Frustrating spins 1/2 on a 10-site fragment of the face-centred cubic lattice

All 10 sites have spin s = 1/2. H = Σ J Sᵢ·Sⱼ over 21 bonds:
J = 1 on 1–7, 2–7, 2–8, 3–7, 4–8, 5–7, 5–8, 6–8, 7–10, 8–10, 9–10
J = x on 1–2, 1–3, 2–4, 2–5, 3–5, 4–6, 5–6, 7–8, 7–9, 8–9
As x rises from 0, bound the first point x* at which the ground state's total spin changes.

Bounds are rounded outwards (lower ones down, upper ones up), and the intercepts and slopes of the states' lines are rounded up. Percentages come from the printed bounds.

Write H = A + xB. For x ≤ 0, Lieb–Mattis applies to the sublattices {1…6,10} and {7,8,9}, of spins 7×1/2 = 7/2 and 3×1/2 = 3/2, so S = 2. Let E be the lowest energy with S = 2, and F that of the other 5 sectors. Certified diagonalization (<0.1 s) gives, at x = 0:
S | multiplets | energy ≥ | slope ⟨B⟩ ≤
0 | 42 | −3.327 | 1.089
1 | 90 | −3.667 | 1.679
2 | 75 | −3.955 | 2.268
3 | 35 | −3.265 | 1.690
4 | 9 | −0.625 | 2.166
5 | 1 | 2.749 | 2.501

Split B into solvable pieces, with S(…) summing spins:
  0.5 S₂·S(1,4,5) ≥ −0.5×(1/2)×(3/2 + 1) = −0.625; likewise S₅·S(2,3,6)
  0.5 S₁·S(2,3) ≥ −0.5×(1/2)×(1 + 1) = −0.5; likewise S₃·S(1,5), S₄·S(2,6) and S₆·S(4,5)
  0.5 S(7,8,9)² ≥ 0.5×(1/2)×(3/2) = 0.375
Pairs in several pieces get their full J: 2×0.5 = 1 on 1–2, 1–3, 2–5 (and pairs equivalent by symmetry). Subtract the squares' s(s+1) terms, 1.5×0.75 = 1.125. So B ≥ −2×0.625 − 4×0.5 + 0.375 − 1.125 = −4. By Weyl, F ≥ −3.667 − 4x while E's state at x = 0 gives E ≤ −3.954 + 2.268x, so x* ≥ 0.287/6.268 ≥ 0.0457.

E and F are concave, so they lie above their chords and below their states' lines ⟨A⟩ + x⟨B⟩. The spin holds while one of E's lines is under F's chords, and has changed once one of F's lines is under E's chords. A coarse scan first finds the spin changed at x = 0.5, so start there.
x = 0.5: E ≥ −2.967 with line −2.547 − 0.837x, and F ≥ −3.48 (S = 0) with line −2.876 − 1.205x.
  −3.954 + 2.268x minus F's chord is −0.287 at 0 and 0.66 at 0.5, so x* ≥ 0.5×0.287/0.947 ≥ 0.15.
  −2.876 − 1.205x minus E's chord is 1.079 at 0 and −0.5115 at 0.5, so x* ≤ 0.5×1.079/1.5905 ≤ 0.34.
x = 0.2: E ≥ −3.508 with line −3.947 + 2.201x, and F ≥ −3.341 (S = 1) with line −3.392 + 0.26x.
  [0, 0.2] is safe: at worst, at 0.2, −3.506 < −3.341.
  −3.947 + 2.201x minus F's chord is −0.1658 at 0.2 and 0.6335 at 0.5, so x* ≥ 0.2 + 0.3×0.1658/0.7993 ≥ 0.262.
  −3.392 + 0.26x minus E's chord is 0.168 at 0.2 and −0.295 at 0.5, so x* ≤ 0.2 + 0.3×0.168/0.463 ≤ 0.309.
x = 0.33: E ≥ −3.225 with line −3.931 + 2.142x, and F ≥ −3.329 (S = 1) with line −3.309 − 0.056x.
  −3.931 + 2.142x minus F's chord is −0.1616 at 0.2 and 0.10486 at 0.33, so x* ≥ 0.2 + 0.13×0.1616/0.26646 ≥ 0.2788.
  −3.309 − 0.056x minus E's chord is 0.1878 at 0.2 and −0.10248 at 0.33, so x* ≤ 0.2 + 0.13×0.1878/0.29028 ≤ 0.2842.
x = 0.28: E ≥ −3.3325 with line −3.9388 + 2.1657x, and F ≥ −3.3283 (S = 1) with line −3.3434 + 0.0546x.
  [0.2, 0.28] is safe: at worst, at 0.28, −3.332 < −3.329.
  −3.9388 + 2.1657x minus F's chord is −0.004104 at 0.28 and 0.104881 at 0.33, so x* ≥ 0.28 + 0.05×0.004104/0.108985 ≥ 0.2818.
  −3.3434 + 0.0546x minus E's chord is 0.004388 at 0.28 and −0.100382 at 0.33, so x* ≤ 0.28 + 0.05×0.004388/0.10477 ≤ 0.2821.

So 0.2818 ≤ x* ≤ 0.2821. The width is 0.11% of the lower end, and Weyl's bound reached 16% of that end. To first order in x, S = 1 would cross at (−3.667 + 3.955)/(2.268 − 1.679) ≈ 0.489. Classical spins start to cant near 0.276. Further diagonalization finds a ground state with S = 1 at x = 0.283; S = 0 at x = 0.5, 1, 1.5, 2, 3, 5 and 10.